Eleven impenetrable particles of unequal masses

Point particles of masses 1, 2, 2, 6, 3, 1, 6, 3, 3, 3 and 1 keep that order in a hard box of length 1. H = −Σ(1/mᵢ)∂ᵢ², and ψ vanishes at every contact, so this is a billiard in an 11-simplex. Bound its ground energy E, in units of π².

Bounds are rounded outwards (lower ones down, upper ones up). Percentages come from the printed bounds.

Equal masses m are free fermions with E = 506/m, and adding mass lowers E, so 253/3 ≤ E ≤ 506.

Let s₀, …, s₁₁ be the gaps. Their product φ is positive, and its local energy Hφ/φ, whose minimum is a lower bound (Barta), is 2/(s₀s₁) + 1/(s₁s₂) + 1/(s₂s₃) + 1/(3s₃s₄) + 2/(3s₄s₅) + 2/(s₅s₆) + 1/(3s₆s₇) + 2/(3s₇s₈) + 2/(3s₈s₉) + 2/(3s₉s₁₀) + 2/(s₁₀s₁₁). Apply AM–GM with the weights (8, 4, 5, 3, 4, 7, 2, 4, 4, 3, 8)/52. The resulting monomial is least at s = (8, 12, 9, 8, 7, 11, 9, 6, 8, 7, 11, 8)/104, so π²E ≥ 8×52³/(6⁶·7²¹·8⁵²·9²¹·10⁵·11²²·12²⁶·18³)^(1/52), or E ≥ 154.3.

Dropping the kinetic energy of every (k + 1)-th particle turns it into a wall that may stand anywhere. A block between walls costs e/length², and by Hölder the blocks together cost at least (Σ∛e)³. Unequal blocks are triangles and tetrahedra, certified by finite elements. Their e and all cube roots are rounded down.

k | frozen particles | blocks' masses and e | cost
1 | 1, 3, 5, 7, 9, 11 | (2) 1/2; (6) 1/6; (1) 1; (3) 1/3; (3) 1/3 | (0.793 + 0.550 + 1 + 0.693 + 0.693)³ ≥ 51.85
1 | 2, 4, 6, 8, 10 | (1) 1; (2) 1/2; (3) 1/3; (6) 1/6; (3) 1/3; (1) 1 | (1 + 0.793 + 0.693 + 0.550 + 0.693 + 1)³ ≥ 105.7
2 | 1, 4, 7, 10 | (2, 2) 5/2; (3, 1) 3.111; (3, 3) 5/3; (1) 1 | (1.357 + 1.459 + 1.185 + 1)³ ≥ 125.0
2 | 2, 5, 8, 11 | (1) 1; (2, 6) 1.555; (1, 6) 2.475; (3, 3) 5/3 | (1 + 1.158 + 1.352 + 1.185)³ ≥ 103.4
2 | 3, 6, 9 | (1, 2) 3.643; (6, 3) 1.214; (6, 3) 1.214; (3, 1) 3.111 | (1.538 + 1.066 + 1.066 + 1.459)³ ≥ 134.9
3 | 1, 5, 9 | (2, 2, 6) 5.063; (1, 6, 3) 6.416; (3, 1) 3.111 | (1.717 + 1.858 + 1.459)³ ≥ 127.5
3 | 2, 6, 10 | (1) 1; (2, 6, 3) 4.622; (6, 3, 3) 3.752; (1) 1 | (1 + 1.665 + 1.553 + 1)³ ≥ 142.0
3 | 3, 7, 11 | (1, 2) 3.643; (6, 3, 1) 6.090; (3, 3, 3) 14/3 | (1.538 + 1.826 + 1.671)³ ≥ 127.6
3 | 4, 8 | (1, 2, 2) 9.163; (3, 1, 6) 5.925; (3, 3, 1) 7.330 | (2.092 + 1.809 + 1.942)³ ≥ 199.4

Each particle moves in k of its k + 1 rows, so E ≥ 51.85 + 105.7 ≥ 157.5, E ≥ (125.0 + 103.4 + 134.9)/2 ≥ 181.6 and E ≥ (127.5 + 142.0 + 127.6 + 199.4)/3 ≥ 198.8. From above, try Πsᵃ, with a power a for each gap.

gap | adjacent Σ1/m | a | Σ(1/m)/(2a − 1) | mean s
s₀ | 1 | 3/2 | 1/2 | 4/47 = 0.085
s₁ | 1 + 1/2 = 3/2 | 7/4 | 3/5 | 4.5/47 = 0.096
s₂ | 1/2 + 1/2 = 1 | 3/2 | 1/2 | 4/47 = 0.085
s₃ | 1/2 + 1/6 = 2/3 | 5/4 | 4/9 | 3.5/47 = 0.074
s₄ | 1/6 + 1/3 = 1/2 | 5/4 | 1/3 | 3.5/47 = 0.074
s₅ | 1/3 + 1 = 4/3 | 7/4 | 8/15 | 4.5/47 = 0.096
s₆ | 1 + 1/6 = 7/6 | 3/2 | 7/12 | 4/47 = 0.085
s₇ | 1/6 + 1/3 = 1/2 | 5/4 | 1/3 | 3.5/47 = 0.074
s₈ | 1/3 + 1/3 = 2/3 | 5/4 | 4/9 | 3.5/47 = 0.074
s₉ | 1/3 + 1/3 = 2/3 | 5/4 | 4/9 | 3.5/47 = 0.074
s₁₀ | 1/3 + 1 = 4/3 | 7/4 | 8/15 | 4.5/47 = 0.096
s₁₁ | 1 | 3/2 | 1/2 | 4/47 = 0.085

With Σ(2a + 1) = 47 and the fourth column's sum, Dirichlet's integral gives π²E ≤ 46×45×(23/4)/4. A polynomial factor improves on it:

degree | terms | E ≤ | excess over 199.4 | time
0 | 1 | 301.5 | 51% | 9 ms
1 | 12 | 300.0 | 50% | 10 ms
2 | 78 | 274.2 | 38% | 20 ms
3 | 364 | 268.6 | 35% | 0.4 s

So 199.4 ≤ E ≤ 268.6, where the lower bound is the cost of freezing particles 4 and 8, since each row is a bound by itself. The last trial state has the mean gaps (0.086, 0.099, 0.087, 0.076, 0.069, 0.095, 0.089, 0.069, 0.075, 0.075, 0.095, 0.085).